SU(3) electrons at fillings 2/5, 3/5 and 3/2 of the lowest Landau level, in a square quantum well

Electrons with three degenerate flavours on the infinite plane are confined to the lowest Landau level, with ν particles per flux quantum. Lengths are in magnetic lengths ℓ, and energies in e²/ℓ. The heights z and z′ are averaged over the lowest subband of a well of width 1, with density ∝ sin²(πz). The pair potential is v(r) = ⟨1/√(r² + (z − z′)²)⟩, with transform v̂(k) = (2π/k)⟨exp(−k|z − z′|)⟩. We bound ε, the least interaction energy per particle less the uniform mean field, over all flavour states, in this projected model.

Bounds are rounded outwards: lower ones and their terms down, and upper ones (the trial states' energies) up. Gaps and percentages come from the printed numbers.

The guiding centres Rⱼ have a structure factor s = ⟨|Σⱼ exp(ik·Rⱼ)|²⟩/N ≥ 0, averaged over angles and without the mean density's peak. Write x = k² and [f] = ∫s f exp(−x/2) dx. A particle has on average aₘ = 2ν − 2(−1)ᵐ + [Lₘ] ≥ 0 partners of relative angular momentum m, with Laguerre's Lₘ(x). Swapping a pair's flavours gives −(−1)ᵐ, so the SU(3) generators' structure factor, also nonnegative, has moments [Lₘ]′ = 16/3 − (4/3)aₘ for even m and −16/3 + (2/3)aₘ for odd m. With U = v̂/(4π), ε = ε₀ + [U]/2, where ε₀ = −½∫U exp(−x/2) dx = −0.5403, rounded down. Since s ≥ 0, any W ≤ U has [W] ≤ [U], and any Y ≥ 0 has [Y] ≥ 0. A certificate is a W whose moment the constraints bound from below. Interval arithmetic proves each inequality for all x > 0.

ν = 2/5.
W = 0.28L₀ + 0.04L₁ = 0.32 − 0.04x ≤ U

x | 0.5 | 1 | 2 | 3.3 | 7 | 10 | 15
U | 0.6143 | 0.4111 | 0.2696 | 0.1957 | 0.1174 | 0.0908 | 0.0670
W | 0.3000 | 0.2800 | 0.2400 | 0.1880 | 0.0400 | −0.0800 | −0.2800

So [W] = 0.48 − 0.64ν + 0.28a₀ + 0.04a₁, and ε ≥ −0.5403 + 0.1120 = −0.4283.

ν = 3/5.
W = 0.2294L₀ + 0.0203L₁ = 0.2497 − 0.0203x ≤ U

x | 0.5 | 1 | 2 | 5 | 7 | 10 | 15
U | 0.6143 | 0.4111 | 0.2696 | 0.1483 | 0.1174 | 0.0908 | 0.0670
W | 0.2396 | 0.2294 | 0.2091 | 0.1482 | 0.1076 | 0.0467 | −0.0548

So [W] = 0.4182 − 0.4994ν + 0.2294a₀ + 0.0203a₁, and ε ≥ −0.5403 + 0.0592 = −0.4811.

ν = 3/2. No short certificate was found that gains much.

Upper bounds come from Hartree–Fock states with full flavours and one partly filled. Uniform occupation f of a flavour gives its particles fε₀.

State | ν = 2/5 | ν = 3/5 | ν = 3/2
uniform occupation | −0.216 | −0.324 | −0.450
stripes | −0.355 (period 4.2) | −0.416 (period 4.2) | −0.489 (period 4.1)
triangular Wigner crystal | −0.375 | −0.430 (of holes) | −0.492
triangular crystal of 2-particle bubbles | −0.354 | −0.416 (of holes) | −0.490

Optimized lower bounds follow, first from the pair constraints up to a given m, and last with one group of them left out.

Constraints | ν = 2/5 | ν = 3/5 | ν = 3/2 | Time
s ≥ 0 alone | −0.541 | −0.541 | −0.541 | –
m ≤ 1 | −0.424 | −0.481 | −0.541 | 0.04 s
m ≤ 3 | −0.420 | −0.481 | −0.541 | 0.05 s
m ≤ 5 | −0.420 | −0.481 | −0.541 | 0.06 s
m ≤ 7 | −0.420 | −0.481 | −0.541 | 0.08 s
m ≤ 11 | −0.420 | −0.481 | −0.541 | 0.1 s
m ≤ 15 | −0.420 | −0.481 | −0.541 | 0.2 s
m ≤ 19 | −0.420 | −0.481 | −0.541 | 0.2 s
m ≤ 18 without aₘ ≥ 0 | −0.541 | −0.541 | −0.541 | –
m ≤ 19 without the flavour channel | −0.420 | −0.481 | −0.541 | –

With gaps relative to the best trial energy:
At ν = 2/5, −0.420 ≤ ε ≤ −0.375 (12%); at maximal polarization, the pair constraints of the one partly filled flavour give ε ≥ −0.418.
At ν = 3/5, −0.481 ≤ ε ≤ −0.430 (12%); at maximal polarization, the pair constraints of the one partly filled flavour give ε ≥ −0.459.
At ν = 3/2, −0.541 ≤ ε ≤ −0.492 (10%); at maximal polarization, the pair constraints of the one partly filled flavour give ε ≥ −0.511.

The first amplitudes at the relaxations' optima are uncertified, and 0 means under 0.0005. They're left out for ν = 3/2.

m | 0 | 1 | 2 | 3 | 4 | 5 | 6 | 7
pseudopotential Vₘ | 0.796 | 0.438 | 0.331 | 0.276 | 0.242 | 0.218 | 0.200 | 0.185
ν = 2/5: aₘ with pair constraints | 0 | 0 | 0 | 0.19 | 5.44 | 0.31 | 0 | 0
in the best trial state | 0 | 0.58 | 0 | 2.01 | 0 | 2.11 | 0 | 1.28
ν = 3/5: aₘ with pair constraints | 0 | 0 | 2.41 | 3.68 | 0 | 0 | 0 | 0
in the best trial state | 0 | 1.72 | 0 | 2.67 | 0 | 2.74 | 0 | 2.19